The saturation field of a spin-½ Heisenberg strip with two sites and two triangles per cell

Each cell n ∈ ℤ has spins aₙ and bₙ of length ½ (ħ = 1), and

H = H₀ − h Sᶻ_total, with H₀ = Σₙ [aₙ·bₙ + bₙ·aₙ₊₂ + 2 aₙ·aₙ₊₁ + aₙ·aₙ₊₂].

Bracket h_sat, the least h at which the polarized state is a ground state.

Upper bounds are rounded up.

The polarized state has ⟨H₀⟩ = 3 × 1/4 + 2 × 1/4 = 1.25 per cell. A magnon (one spin lowered by a step) of momentum k costs an eigenvalue of h + T, where the Hermitian matrix T has

T_aa = −4 + 2 cos k + cos 2k, T_bb = −1, T_ab = 0.5 (1 + e^(−2ik)).

With u = cos k, det(h + T) = h² + 2u²h + 2uh − 6h − 3u² − 2u + 5. This is h(h − 2) at k = 0 and h² − 6h + 4 at k = π. Over all k, the largest root in h occurs at k ≈ 0.690π. Below it a magnon lowers the energy, so h_sat ≥ h₁ = (7 + √17)/2 ≈ 5.56155.

For each spin let ν = ½ − Sᶻ and β = S⁺. Then, summing the quadratic form over sites, H = const + β†(h + T)β + V, with

V = Σₙ [ν(aₙ)ν(bₙ) + ν(bₙ)ν(aₙ₊₂) + 2 ν(aₙ)ν(aₙ₊₁) + ν(aₙ)ν(aₙ₊₂)].

Every part is nonnegative at h₁, so h_sat = h₁ exactly.

For comparison, H is the sum of the translates of

K = (1/2) (a₁·b₁ + a₂·b₂) + b₁·a₃ + a₁·a₂ + a₂·a₃ + a₁·a₃ − h[(1/3) (aᶻ₁ + aᶻ₂ + aᶻ₃) + (1/2) (bᶻ₁ + bᶻ₂)],

whose polarized state lies below all its states with 1, 2, 3 and 4 magnons beyond h ≈ 5.9604, 3.884, 2.355 and 1.236 respectively (no larger number needs more than the highest of these), so h_sat ≤ 5.961. Adding to K the best terms that cancel between translates gives 5.56156.

With coupling g on aₙ·bₙ + bₙ·aₙ₊₂ + aₙ·aₙ₊₂, the cluster b₁…b₄ confirms each h₁ as h_sat to 0.00001:

g | h₁ | reached at
−1 | 1 + √5 ≈ 3.2361 | k = π
0.25 | (9 + √65)/4 ≈ 4.2656 | k = π
0.5 | (5 + √17)/2 ≈ 4.5616 | k = π
1.5 | (109 + √3169)/24 ≈ 6.8872 | k ≈ 0.627π
2 | (45 + √457)/8 ≈ 8.2972 | k ≈ 0.596π
3 | (47 + √409)/6 ≈ 11.2040 | k ≈ 0.565π